Closed-form bounds for a C₁₇H₁₃ radical with three hexagons in the Hubbard model

The molecule is C₁₇H₁₃, with the SMILES [CH2]C(=C)c1cccc2ccc3ccccc3c12. Its 17 carbons, numbered in that order, have one π orbital each, and the 19 bonds are 1–2–3, 4–5–…–17, 2–4, 4–17, 8–17 and 11–16. The Hamiltonian is H = −t Σ hᵢⱼ + U Σ nᵢ↑nᵢ↓, where hᵢⱼ = Σσ (c†ᵢσ cⱼσ + h.c.) hops along a bond. Here t = 1 and U = 2, so energies are in units of t.

We bracket E₀, the lowest energy of this finite lattice model with 17 π electrons, from the bond graph and its spectrum. Working figures are rounded, while bounds come from interval arithmetic.

Bounds are rounded outwards (lower ones down, upper ones up), and working figures to the nearest. Gaps and percentages come from the printed bounds, and a percentage after “at least” is rounded down.

The graph is bipartite, with the nine atoms 1, 3, 4, 6, 8, 10, 12, 14 and 16 on one sublattice and eight on the other, so by Lieb's theorem the ground state has spin 1/2. Its adjacency matrix A has one zero eigenvalue, and the others are ±x, where y = x² solves y⁸ − 19y⁷ + 144y⁶ − 566y⁵ + 1254y⁴ − 1589y³ + 1109y² − 383y + 50 = 0. So x = 2.48209, 2.04724, 1.73663, 1.41421, 1.28244, 1.06918, 0.71316 and 0.57943. Dropping the repulsion gives E₀ ≥ −2Σx ≥ −22.649.

Langer and Mattis's bound splits H − 8.5 by spin, into two copies of Tσ + 0.5Σsᵢ(nᵢσ − ½), where Tσ is one spin's hopping and sᵢ = 2nᵢ,−σ − 1 = ±1 is conserved. With s the diagonal matrix of those signs, each is at least −½tr√(A² + 0.25 − 0.5(As + sA)). Changing sign on one sublattice reverses only the last term, so by concavity it can be dropped:
E₀ ≥ 8.5 − tr√(A² + 0.25) ≈ 8.5 − 2(2.5319 + 2.1074 + 1.8072 + 1.5000 + 1.3765 + 1.1803 + 0.8710 + 0.7653) − 0.5 = −16.2792, and the certified bound is E₀ ≥ −16.280.

Counting closed walks avoids the eigenvalues. From tr A² = 38, Jensen's inequality gives E₀ ≥ 8.5 − 17√(38/17 + 0.25) ≥ −18.301. The graph has 19 bonds, 27 two-bond paths, 38 three-bond paths, six three-armed stars and three 6-cycles, so tr A⁴ = 2×19 + 4×27 = 146 and tr A⁶ = 2×19 + 12×27 + 6×38 + 12×6 + 12×3 = 698. The Gauss rule with these moments of y = x² has nodes at the roots of 173y² − 1053y + 868, 0.9831 and 5.1036, with weights 11.8338 and 5.1662. It can only overestimate √(y + 0.25), whose fourth derivative is negative, so E₀ ≥ −16.595, which recovers 84% of the 2.021 that Jensen lost.

For upper bounds, let the two spins fill the negative levels of −A with opposite staggered potentials ±Δ. At Δ = 0.3, with ω = √(x² + Δ²), each eigenvalue ±x contributes −x²/ω to the hopping energy and Δ/ω to the total staggered moment.

x | eigenvalues | ω | x²/ω | Δ/ω
2.48209 | 2 | 2.50015 | 2.46416 | 0.11999
2.04724 | 2 | 2.06910 | 2.02561 | 0.14499
1.73663 | 2 | 1.76235 | 1.71129 | 0.17023
1.41421 | 2 | 1.44568 | 1.38343 | 0.20751
1.28244 | 2 | 1.31706 | 1.24873 | 0.22778
1.06918 | 2 | 1.11047 | 1.02943 | 0.27016
0.71316 | 2 | 0.77369 | 0.65737 | 0.38775
0.57943 | 2 | 0.65249 | 0.51455 | 0.45978
0.00000 | 1 | 0.30000 | 0.00000 | 1.00000

The hopping energy is −22.06914, and the moment per atom is m = 0.292728. Each atom's double occupancy is (1 − mᵢ²)/4, and uneven moments only lower the total, so this spin-density wave's repulsion is at most 8.5(1 − m²) ≈ 7.77164, and E₀ ≤ −14.297. A self-consistent unrestricted determinant reaches −14.495, with |n↑ − n↓| = 0.68 (1, 3), 0.28 (2), 0.14 (5), 0.13 (7), 0.12 (4), 0.09 (6), 0.08 (10, 17), 0.07 (9), 0.06 (8), 0.05 (12, 15) and 0.04 (11, 13, 14, 16) on the atoms in brackets.

A product of singlets puts the six-electron ground state on the hexagons {4, 5, 6, 7, 8, 17} and {11, 12, 13, 14, 15, 16} (at most −5.4094 each) and the two-electron one on 2–3 and 9–10 (1 − √5 = −1.2361 each), and leaves one electron on atom 1. The other five bonds average to zero, so E₀ ≤ −13.290.

With the unrestricted determinant, −16.280 ≤ E₀ ≤ −14.495, a gap of 12% of that state's binding energy from separate atoms. A matrix-product state of bond dimension 200 reaches −15.523, so at least 57% of that gap is on the upper side. Redoing the closed-form constructions at other U gives:

U | E₀ ≥ | ≤ spin-density wave | ≤ product of singlets | gap to the best of these
0.5 | −20.758 | −20.531 | −18.081 | 1.1%
1 | −19.079 | −18.423 | −16.325 | 3.6%
4 | −12.330 | −8.695 | −8.994 | 37%
8 | −7.995 | −4.636 | −5.040 | 59%
16 | −4.501 | −2.360 | −2.613 | 72%